Raising a 2-RDM bound without knowing the answer: the valence electrons of BeAs⁺ at 3.15 Å

BeAs⁺, with its nuclei 3.15 Å apart along z. We keep 6 electrons in 8 atom-centred combinations of ROHF/def2-SVP orbitals of the triplet, and freeze the other 30. They are 1 = s(As), 2 = s(Be), 3 = p(As→Be), 4 = px(As), 5 = py(As), 6 = pz(Be), 7 = px(Be), 8 = py(Be).

H = Σ h_pq E_pq + ½ Σ (pq|rs)(E_pq E_rs − δ_qr E_ps), where E_pq = a_p†a_q + b_p†b_q, and a and b annihilate up and down electrons. Our bounds are for this finite model, defined by these rounded integrals, with h_pq = h_qp, (pq|rs) = (qp|rs) = (rs|pq) and all others zero. Repulsion integrals under 2 were replaced by their mean field. All energies are in millihartree.
h11 = −2553, h22 = −1552, h33 = −2092, h44 = −2074, h55 = −2074, h66 = −1301, h77 = −1308, h88 = −1308, h12 = −26, h13 = −98, h16 = −64, h23 = −35, h26 = −141, h36 = −77, h47 = −11, h58 = −11
(11|11) = 462, (11|22) = 179, (11|33) = 407, (11|44) = 412, (11|55) = 412, (11|66) = 154, (11|77) = 156, (11|88) = 156, (22|22) = 381, (22|33) = 196, (22|44) = 176, (22|55) = 176, (22|66) = 344, (22|77) = 353, (22|88) = 353, (33|33) = 405, (33|44) = 360, (33|55) = 360, (33|66) = 168, (33|77) = 168, (33|88) = 168, (44|44) = 408, (44|55) = 361, (44|66) = 152, (44|77) = 155, (44|88) = 154, (55|55) = 408, (55|66) = 152, (55|77) = 154, (55|88) = 155, (66|66) = 388, (66|77) = 333, (66|88) = 333, (77|77) = 368, (77|88) = 329, (88|88) = 368
(13|13) = 85, (14|14) = 90, (15|15) = 90, (23|23) = 4, (26|26) = 62, (27|27) = 73, (28|28) = 73, (34|34) = 24, (35|35) = 24, (36|36) = 4, (45|45) = 24, (67|67) = 22, (68|68) = 22, (78|78) = 19
(11|13) = −3, (11|16) = 7, (11|23) = −12, (11|26) = 34, (11|36) = 3, (11|47) = −3, (11|58) = −3, (22|12) = −10, (22|13) = 34, (22|16) = −8, (22|23) = 7, (22|26) = 32, (22|36) = 3, (33|12) = 2, (33|13) = 15, (33|16) = 8, (33|23) = −7, (33|26) = 40, (33|36) = 7, (44|13) = 8, (44|16) = 6, (44|23) = −8, (44|26) = 32, (44|36) = 4, (44|47) = −2, (44|58) = −2, (55|13) = 8, (55|16) = 6, (55|23) = −8, (55|26) = 32, (55|36) = 4, (55|47) = −2, (55|58) = −2, (66|12) = −6, (66|13) = 29, (66|16) = −11, (66|23) = 9, (66|26) = −23, (66|36) = −5, (77|12) = −8, (77|13) = 27, (77|16) = −9, (77|23) = 5, (88|12) = −8, (88|13) = 27, (88|16) = −9, (88|23) = 5
(12|13) = −7, (12|26) = −3, (13|16) = −3, (13|23) = 10, (13|26) = 11, (13|36) = 9, (13|47) = 3, (13|58) = 3, (14|17) = −2, (14|27) = 8, (14|34) = 6, (14|37) = 3, (14|46) = 3, (14|67) = 2, (15|18) = −2, (15|28) = 8, (15|35) = 6, (15|38) = 3, (15|56) = 3, (15|68) = 2, (16|26) = 2, (17|27) = −2, (18|28) = −2, (23|26) = 2, (23|36) = 3, (26|36) = 9, (26|47) = 2, (26|58) = 2, (27|34) = 5, (27|46) = 3, (27|67) = −11, (28|35) = 5, (28|56) = 3, (28|68) = −11, (34|67) = 2, (35|68) = 2

We want a good lower bound on the energy E of the lowest triplet, and will compare with a trial state only at the end. The variational 2-RDM (two-electron reduced density matrix) lower bound, or bootstrap, is a semidefinite program. Its unknowns are the one- and two-body moments (expectation values), and it minimizes ⟨H⟩ under conditions that the true state meets. The moments that it finds, the minimizer, need not be those of any state. They can be taken real, and averaged over spin rotations and the changes of orbitals' signs that leave H unchanged. For an open shell, averaging over rotations makes the program smaller but the bound weaker. We start with the sum rules ⟨N⟩ = 6, ⟨E_pq N⟩ = 6⟨E_pq⟩ and ⟨S²⟩ = 2, and with ⟨O†O⟩ ≥ 0 for every O that removes two electrons (the P condition), adds two (Q) or moves one (G). At each step we try further conditions, going on to larger ones, up to a limit, if none gains much. We shortlist them by their results, and from that list keep the cheapest that gains at least three quarters as much as the best.

For orbital 1, say, α1 = a1†a1, β1 = b1†b1, α1′ = 1 − α1, n1 = E11, m1 = 2 − n1, q1 = n1 − 1, S1 is its spin, and s1 and d1 project on single and double occupation. Numbers are computed in floating point unless they are called proved. Proved bounds are rounded outwards. Unproved energies and gains can be off by 1 in their last digit, as we round them so that they add up. Working uses the printed numbers, an expectation value given without working uses the unrounded moments, and a 0 may be a small number rounded.

Step 1. P, Q and G give −8454.707. We show a few of the moments, rounded, in units of 10⁻⁴.
moment | meaning | minimizer
q2 | excess electrons in s(Be) | 3199
q3 | excess electrons in p(As→Be) | −2997
n6 | electrons in pz(Be) | 1159
q2q3 | excess electrons in s(Be) times excess electrons in p(As→Be) | −3196
q2n6 | excess electrons in s(Be) times electrons in pz(Be) | −675
m1n6 | holes in s(As) times electrons in pz(Be) | 452
S2·S3 | spin correlation of s(Be) and p(As→Be) | −4049
S4·S5 | spin correlation of px(As) and py(As) | 2026
S3·S4 | spin correlation of p(As→Be) and px(As) | 1246
E32 | an electron from s(Be) to p(As→Be) | 6774
E61E32 | electrons from s(As) to pz(Be) and from s(Be) to p(As→Be) | 2710
E61 | an electron from s(As) to pz(Be) | 2180

Erdahl's T1 condition is ⟨O†O + OO†⟩ ≥ 0 for any sum O of products of three annihilators. The three-body terms cancel. T2 is like T1, but for products of a creator followed by two annihilators. The negative eigenvalues of the whole T1 matrix, over spin orbitals, add up to −3111 in those units, with most weight on products of the orbitals 234 (8%), 235 (8%), 134 (6%) and 135 (6%). Those of T2 add up to −16622, led by 2†23 (4%), 3†26 (2%), 1†12 (2%) and 1†13 (2%).

To find the numbered tests, we scan thousands of simple inequalities at the minimizer, and pick a few that it breaks, favouring short ones with a large estimated gain.

(1) X = q2 + n6 + n7 + n8, the electrons in s(Be), pz(Be), px(Be) and py(Be) less 1, takes integer values, so X² ≥ X.
⟨X⟩ = ⟨q2 + n6 + n7 + n8⟩ = 3199 + 1159 + 450 + 450 = 5258
⟨X²⟩ = ⟨1 + n6 + n7 + n8 − s2 + 2 d6 + 2 d7 + 2 d8 + 2 q2n6 + 2 q2n7 + 2 q2n8 + 2 n6n7 + 2 n6n8 + 2 n7n8⟩ = 10000 + 1159 + 450 + 450 − 5570 + 2(202) + 2(136) + 2(136) + 2(−675) + 2(−347) + 2(−347) + 2(16) + 2(16) + 2(4) = 4771
⟨½X(X − 1)⟩ = ½(4771) − ½(5258) = −243.5, which is impossible.

(2) X = α4 + β4 + α5 + β5 − β1′ − 1 takes integer values, so X(X − 1) ≥ 0.
⟨½X(X − 1)⟩ = ⟨1 + 2 β1′ − α4 − β4 − α5 − β5 − β1′α4 − β1′β4 − β1′α5 − β1′β5 + α4β4 + α4α5 + β4α5 + α4β5 + β4β5 + α5β5⟩ = 10000 + 2(316) − 4593 − 4593 − 4593 − 4593 − 211 − 128 − 211 − 128 + 5 + 2701 + 1351 + 1351 + 2701 + 5 = −304, which is impossible.

(3) The spin of px(As) can couple to s(As) only while that holds one electron, and S1·S4 is −¾ in a singlet and ¼ in a triplet. So S1·S4 ≤ ¼ s1.
⟨¼ s1 − S1·S4⟩ = ¼(296) − 124 = −50, which is impossible.

T2′ extends T2 by letting each of its two squares add its own single annihilators, on any of the same orbitals, to O. Braces limit O to some orbitals. Three sets in braces give the orbitals for each of O's three factors. We can ask that a few orbitals have a positive reduced density matrix, with only the electron numbers and spins that the other orbitals can complete. Its higher moments are new unknowns, shared with any other condition on those orbitals.
A condition's cost is its number of Lagrange multipliers: one for an equation or inequality, and r(r + 1)/2 for each spin block with r rows, which makes 6304 for P, Q and G. Its least eigenvalue is that of its matrix at the current minimizer, in the moments' units, with a row for each distinct product of operators. Its gain is the rise in the bound when we add it and solve again. A density matrix has a row for each allowed state. Higher moments are chosen to make the least eigenvalue as large as possible, even where kept conditions share them.
To search for good orbitals for a type of condition, we estimate the gains of many choices, solve with up to three of the most promising, and list the best. Other candidates may just take the orbitals of a numbered test. In all we solve with 12 conditions, and list 8.
condition | cost | least eigenvalue | gain
(3) alone | 1 | – | 0.311
(1) alone | 1 | – | 1.251
T1 on {1,4,5} | 37 | −23 | 0.184
T2′ on {1,4} | 81 | −21 | 0.037
density matrix of {1,4,5} | 104 | −11 | 1.269
density matrix of {1,4,6} | 104 | −7.7 | 0.931
(2) for every choice of orbitals | 168 | – | 0.413
T2 on {1,6}†{1,6}{4,5} | 172 | −78 | 1.404
We keep (1) alone, and the bound rises to −8453.456.

Step 2. From here on we mostly pick moments that have changed a lot, or that a test below depends on.
moment | meaning | last minimizer | minimizer
s3 | p(As→Be) singly occupied | 6413 | 6048
s4 | px(As) singly occupied | 9175 | 9338
S1·S5 | spin correlation of s(As) and py(As) | 124 | 126
S1·S6 | spin correlation of s(As) and pz(Be) | −205 | −222
E32 | an electron from s(Be) to p(As→Be) | 6774 | 7332

The negative eigenvalues of T1 add up to −2522, led by 134 (7%), 135 (7%), 234 (7%) and 235 (7%). Those of T2 add up to −15786, led by 2†23 (4%), 4†23 (2%), 5†23 (2%) and 3†34 (2%).

(4) W = 3 S1·S6 − 5 S1·S4 vanishes unless s(As) has an unpaired electron. If only orbital 6 has one too, W ≥ −9/4, and if only 4 has, W ≥ −5/4. If both have, W is −½ in the quartet and −3 or 4 in the doublets. So W ≥ −3 s1.
⟨3 s1 + 3 S1·S6 − 5 S1·S4⟩ = 3(325) + 3(−222) − 5(126) = −321, which is impossible.

(5) The spin of py(As) can couple to s(As) only while that holds one electron. So S1·S5 ≤ ¼ s1.
⟨¼ s1 − S1·S5⟩ = ¼(325) − 126 ≈ −45, which is impossible.

We solve with 11 conditions, and list 7.
condition | cost | least eigenvalue | gain
(5) alone | 1 | – | 0.262
density matrix of {1,5} | 15 | −23 | 0.371
density matrix of {1,4,6} | 104 | −7.3 | 0.849
T2 on {1,6}†{1,6}{4,5} | 172 | −75 | 1.368
T1 on {1,2,3,6} | 220 | −91 | 0.545
T2 on {1,6}†{1,6}{1,2,4,5} | 570 | −75 | 1.368
T2′ on {1,4,6} | 606 | −77 | 0.612
We keep T2 on {1,6}†{1,6}{4,5}, and the bound rises to −8452.088.

Step 3.
moment | meaning | last minimizer | minimizer
s5 | py(As) singly occupied | 9338 | 9345
q4n7 | excess electrons in px(As) times electrons in px(Be) | −370 | −380
S1·S4 | spin correlation of s(As) and px(As) | 126 | 66
S1·S5 | spin correlation of s(As) and py(As) | 126 | 66
E31 | an electron from s(As) to p(As→Be) | 298 | 388

The negative eigenvalues of T1 add up to −2369, led by 234 (8%), 235 (8%), 134 (6%) and 135 (6%). Those of T2 add up to −14461, led by 2†23 (3%), 4†23 (2%), 5†23 (2%) and 3†34 (2%).

(6) X = α4 + β4 + α5 + β5 + β7 − 1 takes integer values, so X(X − 1) ≥ 0.
⟨½X(X − 1)⟩ = ⟨1 − α4 − β4 − α5 − β5 − β7 + α4β4 + α4α5 + β4α5 + α4β5 + β4β5 + α4β7 + β4β7 + α5β5 + α5β7 + β5β7⟩ = 10000 − 4675 − 4675 − 4675 − 4675 − 217 + 3 + 2826 + 1413 + 1413 + 2826 + 20 + 7 + 3 + 98 + 138 = −170, which is impossible.

(7) An orbital that is empty or doubly occupied acts as a spin ½ (Anderson's pseudospin), which adding a pair flips. W = ¼[(n5 − 1)(n7 − 1) − (E57² + E75²)] is a product of the pseudospins of py(As) and px(Be). It is ¼ or −¾ if neither is singly occupied, and otherwise 0. So W ≤ ¼(1 − s5).
⟨¼(1 − s5) − W⟩ = ⟨¼ + ¼ q5 − ¼ s5 − ¼ q5n7 + ½ E75²⟩ = 2500 + ¼(−650) − ¼(9345) − ¼(38) + ½(−18) = −17.25, which is impossible.

Three-positivity is ⟨O†O⟩ ≥ 0 for every O with terms of degree one and three, with the three-body moments as new unknowns.
We solve with 13 conditions, and list 9.
condition | cost | least eigenvalue | gain
(6) alone | 1 | – | 0.096
density matrix of {5,7} | 15 | −9.2 | 0.012
T2′ on {5,7} | 81 | −17 | 0.003
density matrix of {4,5,7} | 104 | −7.6 | 0.182
T1 on {1,6}{2,3}{4,5} | 172 | −77 | 0.560
T2 on {1,6}†{1,6}{1,2,4,5} | 570 | 0 | 0.000
density matrix of {1,2,3,6} | 879 | −1.9 | 2.574
T2 on {1,3,6}†{1,2,3}{1,3,6} | 1074 | −36 | 0.488
three-positivity on {2,3,4} | 1094 | −130 | 0.301
The last addition has cut the gain of T2 on {1,6}†{1,6}{1,2,4,5} from 1.368 to 0.000. We keep the density matrix of {1,2,3,6}, and the bound rises to −8449.514.

Step 4.
moment | meaning | last minimizer | minimizer
s4 | px(As) singly occupied | 9345 | 9410
s5 | py(As) singly occupied | 9345 | 9410
S4·S8 | spin correlation of px(As) and py(Be) | 60 | 12
S5·S7 | spin correlation of py(As) and px(Be) | 60 | 12
E72² | a pair from s(Be) to px(Be) | −1418 | −1434

The negative eigenvalues of T1 add up to −1550, led by 234 (12%), 235 (12%), 227 (7%) and 228 (7%). Those of T2 add up to −11267, led by 2†23 (3%), 3†34 (2%), 3†35 (2%) and 3†27 (2%).

(8) X = α4 + β4 + α5 + β5 + α8 − 1 takes integer values, so X(X − 1) ≥ 0.
⟨½X(X − 1)⟩ = ⟨1 − α4 − β4 − α5 − β5 − α8 + α4β4 + α4α5 + β4α5 + α4β5 + β4β5 + α4α8 + β4α8 + α5β5 + α5α8 + β5α8⟩ = 10000 − 4708 − 4708 − 4708 − 4708 − 227 + 2 + 2874 + 1437 + 1437 + 2874 + 127 + 119 + 2 + 7 + 35 = −145, which is impossible.

We solve with 24 conditions, and list 12. From a long list like this one we also drop some at random, but never the best of all.
condition | cost | least eigenvalue | gain
(8) alone | 1 | – | 0.068
density matrix of {4,5,8} | 104 | −7.0 | 0.174
T1 on {1,6}{2,3}{4,5} | 172 | −51 | 0.360
T2 on {2,3,6}†{2,3}{4,5} | 378 | −211 | 0.359
T2′ on {2,3,4} | 606 | −247 | 0.067
T1 on {2,3,6,7,8} | 875 | −41 | 0.132
density matrices of {2,3,4,5} and {2,3,4,6} | 1758 | −5.9 | 1.909
T2′ on {2,3,6,7}†{4,5}{2,3,5} | 1806 | −252 | 0.474
T1 on {2,3,4,6,7,8} | 2695 | −102 | 0.262
T1 on {2,3,6,8}{1,2,3,4,5}{1,2,3,4,5} | 3838 | −132 | 0.806
T1 on {2,3,4,5,6,7,8} | 6958 | −103 | 0.716
T2′ on {2,3,4,5,8}†{2,3}{2,3,4,5,6,8} | 7363 | −256 | 0.930
We keep the density matrices of {2,3,4,5} and {2,3,4,6}, and the bound rises to −8447.605.

Step 5.
moment | meaning | last minimizer | minimizer
s4 | px(As) singly occupied | 9410 | 9557
m1q4 | holes in s(As) times excess electrons in px(As) | 19 | 74
S2·S3 | spin correlation of s(Be) and p(As→Be) | −3901 | −3389
S2·S5 | spin correlation of s(Be) and py(As) | −1030 | −1273
E31² | a pair from s(As) to p(As→Be) | −893 | −1009

The negative eigenvalues of T1 add up to −1025, led by 228 (9%), 227 (9%), 144 (8%) and 145 (8%). Those of T2 add up to −7351, led by 8†47 (2%), 7†58 (2%), 8†58 (2%) and 7†47 (2%).

(9) X = α4 + β4 − α1′ takes integer values, so X(X − 1) ≥ 0.
⟨½X(X − 1)⟩ = ⟨α1′ − α1′α4 − α1′β4 + α4β4⟩ = 284 − 136 − 185 + 2 = −35, which is impossible.

The stability condition is ⟨[O†, [H, O]]⟩ ≥ 0 for every combination O of the E_pq, which keeps N and S and so can't lower the energy.
We solve with 11 conditions, and list 9.
condition | cost | least eigenvalue | gain
(9) alone | 1 | – | 0.073
(9) for every choice of orbitals | 56 | – | 0.175
density matrix of {1,2,5,8} | 879 | −1.7 | 0.631
stability condition | 2080 | – | 0.000
T1 on {1,2,3,4,6,7,8} | 6958 | −67 | 0.525
T2′ on {1,2,3,5,8} | 10455 | −138 | 0.539
all of T1 | 15792 | −68 | 1.249
T2 on {1,3,5,6,7,8}†{1,3,4,5}{2,4,5,6,8} | 28689 | −73 | 1.009
T2′ on {1,2,3,6,7,8} | 30201 | −86 | 1.467
We keep all of T1, and the bound rises to −8446.356.

Step 6.
moment | meaning | last minimizer | minimizer
q4 | excess electrons in px(As) | −439 | −314
s4 | px(As) singly occupied | 9557 | 9649
S5·S6 | spin correlation of py(As) and pz(Be) | −1 | −45
E31² | a pair from s(As) to p(As→Be) | −1009 | −1056
E62² | a pair from s(Be) to pz(Be) | −1592 | −1667

The whole T1 matrix has hardly any negative part. The negative eigenvalues of T2 add up to −4812, led by 7†47 (3%), 8†58 (3%), 8†57 (3%) and 7†48 (2%).

We solve with 7 conditions, and list 5.
condition | cost | least eigenvalue | gain
density matrix of {1,2,5,8} | 879 | −1.2 | 0.418
stability condition | 2080 | – | 0.000
T1 on {1,2,3,4,5,6,7} | 6958 | 0.03 | 0.000
T2′ on {1,2,3,4,5} | 10455 | −12 | 0.281
T2′ on {1,2,3,6,7,8} | 30201 | −55 | 0.854
We keep T2′ on {1,2,3,6,7,8}, and the bound rises to −8445.502.

We stop here, as the conditions' gains have become small next to their total so far.

How much is still missing? The bound has risen by 9.205, while the sum of T2's negative eigenvalues, in units of 10⁻³, has gone from −1662 to −422. But that sum can't see what T2 itself misses, so a small one doesn't mean a small gap. To know, we need an upper bound.
A configuration lists the number of electrons in each orbital. The upper bound comes from a trial state, here the lowest triplet eigenvector, at −8439.235. Its main configurations, with their weights rounded down, are 21111000 47.8%, 22011000 38.5%, 20111100 2.3%, 11111100 1.9%, 20011200 1.5%, 20211000 1.2%. So the gap was 15.472 and is now 6.267, with 59% of it closed.

These six additions cost 48803. Leaving out each addition in turn would lose 0.000, 0.483, 0.548, 0.765, 0.636 and 0.854. So (1) could now be dropped. For comparison, P, Q and G would leave 10.779 with all of T1 at a cost of 15792, or 3.004 with all of T2′ at a cost of 164856.

For the member of the multiplet with Sz = S, which S₊ annihilates, instead of the average over rotations, P, Q and G alone would cost 18200 and leave an energy gap of 5.984.

For the conditions that we kept, the Lagrange multipliers write H as a constant plus terms with nonnegative expectation values (a sum-of-squares certificate, too long to print). Rounding them and the trial state, checking in exact arithmetic and rounding the result outwards proves −8445.503 ≤ E ≤ −8439.234.
Evaluating the certificate in the trial state shows where the remaining gap is, rounded so as to add up: 0.532 in P, 0.149 in Q, 1.946 in G, 0.399 in T2 on {1,6}†{1,6}{4,5}, 0.318 in the density matrix of {1,2,3,6}, 0.758 in the density matrices of {2,3,4,5} and {2,3,4,6}, 1.069 in all of T1 and 1.096 in T2′ on {1,2,3,6,7,8}. The other condition has under 0.001.